Enclosing the natural occupation numbers of NCl⁺

NCl⁺ has a bond of 1.49 Å, with z pointing from N to Cl. Ĥ is the Coulomb Hamiltonian of 11 electrons (12 more are frozen) in 8 orbitals: 5σ² 6σ² 7σ² 2π⁴ 3π¹ of Hartree–Fock (ROHF) in cc-pVTZ, and the 2 virtual combinations closest to the STO-3G space. Its rounded integrals define a finite-basis problem, not the continuum one. Energies are in mEh, with totals counted from E(ROHF) = −513.489 Eh. The spin-averaged Fock levels are 5σ −1699 (54% on Cl), 6σ −1258 (60% on Cl), 7σ −955 (68% on N), 2π −920/−904, 3π −534/−272 and 8σ 80 (54% on Cl). Percentages are uncertified weights of orbitals on atoms and, below, of vectors in excitations i → a of the ROHF determinant (only the largest are listed).

ψ is the lowest of 252 ²B₁ states (in C₂v), and n₁ ≥ … ≥ n₈ are the eigenvalues of its spin-summed one-electron density matrix. Given sharp floors L under its energy and β under the next level, bound them from the energies E and occupations of trial states φ: Ritz vectors in the Hartree–Fock determinant's Krylov spaces. Bounds are rounded outwards. Widths are taken from the printed bounds; other table entries, intermediate steps and diagnostics use unrounded values.

As an exception, sums of occupations come from their rounded bounds. The margin (±) from Weyl's inequality is rounded up.

The second ²B₁ level (91% 2π → 3π), rounded down, is β = 134. A verified Cholesky factorization of Ĥ − β plus a rank-one term proves that only ψ lies below it (this step needs the whole matrix, and is not timed below). A converged Temple bound gives L ≈ −90.77041. By Eckart, the angle between φ and ψ has sin²θ ≤ (E − L)/(β − L). Half of any orbital's occupation is a probability, sin²α, and no measurement separates two states by more than their angle, so α moves by at most θ. By min–max this holds for each n_k.

Krylov 4 lies 3.7800 above L, so θ ≤ arcsin √(3.7800/224.770) ≈ 0.1301. Its n₇ = 0.0732 has α = 0.1926, so ψ's lies between 2 sin²(0.1926 − θ) and 2 sin²(0.1926 + θ), in [0.007, 0.202]. Its n₅ = 1.9449 has α = 1.4041, so ψ's lies between 2 sin²(1.4041 − θ) and 2 sin²(1.4041 + θ), in [1.828, 1.998]. Weyl's inequality with the trace distance gives only n₇ = 0.0732 ± 0.260, which does not even prove it positive. The last column divides by the uncertified true n₇ = 0.0896.
φ | dimension | ms to find φ | E − L | θ ≤ | true θ (uncertified) | n₅ of φ | of ψ | n₇ of φ | of ψ | width/n₇
ROHF | 1 | <0.1 | 90.8 | 0.689 | 0.30 | 2 | [1.192, 2] | 0 | [0, 0.808] | 9.0
Krylov 2 | 2 | 0.3 | 18.8 | 0.294 | 0.17 | 1.9692 | [1.671, 2] | 0.0354 | [0, 0.343] | 3.8
Krylov 4 | 4 | 0.5 | 3.78 | 0.131 | 0.094 | 1.9449 | [1.828, 1.998] | 0.0732 | [0.007, 0.202] | 2.2
Krylov 6 | 6 | 0.6 | 0.848 | 0.0615 | 0.042 | 1.9312 | [1.879, 1.969] | 0.0891 | [0.045, 0.147] | 1.1
Krylov 8 | 8 | 0.7 | 0.0947 | 0.0206 | 0.014 | 1.9284 | [1.912, 1.943] | 0.0899 | [0.073, 0.108] | 0.39
Krylov 12 | 12 | 1 | 0.00425 | 0.00435 | 0.0034 | 1.9284 | [1.9251, 1.9317] | 0.0891 | [0.0855, 0.0928] | 0.081
Krylov 16 | 16 | 1 | 0.000108 | 0.000693 | 0.00050 | 1.9280 | [1.9275, 1.9286] | 0.0895 | [0.0889, 0.0901] | 0.013

With Krylov 16's θ ≤ 0.000693:
occupation | φ's natural orbital | in φ | α | in ψ
n₁ | 63% 5σ | 1.99835 | 1.54205 | [1.99826, 1.99843]
n₂ | 68% 6σ | 1.98295 | 1.47834 | [1.98269, 1.98321]
n₃ | 100% 2π | 1.97813 | 1.46604 | [1.97784, 1.97843]
n₄ | 92% 7σ | 1.96495 | 1.43803 | [1.96458, 1.96532]
n₅ | 100% 2π | 1.92805 | 1.37996 | [1.9275, 1.9286]
n₆ | 100% 3π | 1.02078 | 0.79579 | [1.0193, 1.0222]
n₇ | 100% 3π | 0.08952 | 0.21318 | [0.0889, 0.0901]
n₈ | 100% 8σ | 0.03726 | 0.13693 | [0.03689, 0.03764]

The weak occupations, from n₇ on, add up to [0.1257, 0.1278], while 11 less the others gives [0.1238, 0.1299]. Between 0.02 and 1.98, a common rule for choosing active orbitals, lie n₃ to n₈, and provably no others. Lowering L by 0.1 would widen n₇ to [0.072, 0.108], by 1 to [0.042, 0.153] and by 10 to [0, 0.335].

Varying N–Cl, with new orbitals, Krylov 16 gives:
N–Cl | E − L | β − L | θ ≤ | n₅ of φ | of ψ | n₇ of φ | of ψ
1.49 Å | 0.000108 | 225 | 0.000693 | 1.9280 (2π) | [1.9275, 1.9286] | 0.0895 (3π) | [0.0889, 0.0901]
1.70 Å | 0.00248 | 157 | 0.00398 | 1.8850 (2π) | [1.8812, 1.8887] | 0.1332 (3π) | [0.1292, 0.1372]
2.00 Å | 0.134 | 89 | 0.0390 | 1.7578 (2π) | [1.704, 1.807] | 0.2578 (3π) | [0.207, 0.313]
2.40 Å | 2.07 | 60 | 0.187 | 1.4007 (2π) | [1.039, 1.708] | 0.6072 (3π) | [0.299, 0.970]

So n₇ rises at each step up to 2.00 Å.